Laser alignment of difluoroketene at 20 GW/cm²

Treat difluoroketene (SMILES O=C=C(F)F) as a rigid rotor with polarizabilities 6.48, 3.54 and 3.03 Å³ along its principal axes of inertia a, b and c (B3LYP/def2-SVPD), in a linearly polarized, nonresonant laser. With no angular momentum about the polarization, a state is a function of the polarization's direction n = (x, y, z) in that frame. In GHz, with L = −i n×∇ on the unit sphere, rounded rotational constants, a coupling of 0.3163 per Å³·GW/cm² and an isotropic shift dropped,

H = 10.7 L_x² + 3.89 L_y² + 2.85 L_z² − 21.8x² − 3.2y².

Ignoring nuclear spin, bound the ground level E, the distance δ to the lowest level that is odd under n → −n, and the alignment ⟨x²⟩. All claims are about this model, not about experiment.

Bounds, including derived ones, are rounded outwards (lower ones down, upper ones up). Percentages come from the printed numbers.

Write X = x², Y = y² and Z = z², so that X + Y + Z = 1. Since ‖(iL_x − w·yz)ψ‖² ≥ 0, L_x² ≥ w(Z − Y) − w²YZ for any real w, and cyclically for the other axes. The choices w = (0, 1.737, −1.796) give

10.7 L_x² ≥ 0,
3.89 L_y² ≥ 6.75693(X − Z) − 11.73678741ZX,
2.85 L_z² ≥ −5.1186(Y − X) − 9.1930056XY,

so H ≥ U ≈ −9.924X − 8.319Y − 6.757Z − 11.737ZX − 9.193XY. A quadratic on a triangle is lowest at a corner, or at a stationary point of an edge or of the inside. The corners give −9.924, −8.319 and −6.757, and the stationary points −11.489 at (0.635, 0, 0.365), −11.490 at (0.587, 0.413, 0) and −11.483 at (0.614, 0.194, 0.192). Hence E ≥ −11.49, where the potential alone gives −21.8.

The table shows what each square is worth, with the other w's optimized again. If the w's add to zero, U is the local energy of the exponential of a quadratic form, as in Barta's method. Slack is the distance to the best upper bound below, −10.350214752, relative to the zero-point energy 11.4.

choice | bound | slack
all three free | −11.49 | 10%
sum zero: (0.019, 1.75, −1.769) | −11.50 | 10%
without 10.7 L_x² | −11.49 | 10%
without 3.89 L_y² | −14.17 | 34%
without 2.85 L_z² | −13.37 | 26%

Here the third free parameter gains almost nothing over Barta's form.

From above, a constant has energy −25/3, so E ≤ −8.33, too high by 18% of the zero-point energy. To converge, keep the spherical harmonics of one parity up to degree J (Ritz's upper bound), and among the rest replace the potential by −21.8. That lowers H and leaves only degree J + 2 coupled, while higher degrees lie above 2.85(J + 4)(J + 5) − 21.8.

J (even, odd) | E | odd level | δ | time
0, 1 | [−11.9, −8.3] | [−8.1, −6.9] | [0.2, 5.0] | 10 ms
2, 3 | [−10.358, −10.310] | [−7.7581, −7.7517] | [2.551, 2.607] | 10 ms
4, 5 | [−10.35023, −10.35009] | [−7.7574126, −7.7574037] | [2.59267, 2.59283] | 20 ms
6, 7 | [−10.350214846, −10.350214752] | [−7.7574120636, −7.7574120587] | [2.59280, 2.59281] | 20 ms

This passes the three squares at J = 2. Without the laser δ would be 6.74, so it is now 0.38 of that. E is concave in the coefficient 21.8 of −x², with slope −⟨x²⟩. It is at least −10.2432 at 21.6 and −10.45763 at 22, and at most −10.35021 midway. So (−10.2432 + 10.35021)/0.2 ≤ ⟨x²⟩ ≤ (−10.35021 + 10.45763)/0.2, and the a axis of difluoroketene has 0.5350 ≤ ⟨x²⟩ ≤ 0.5371. The last Ritz state has means (0.536, 0.232, 0.232) for (X, Y, Z), uncertified.

Gaps and ratios use the printed bounds unless stated. Intermediate decimals and uncertified values are each rounded from full precision.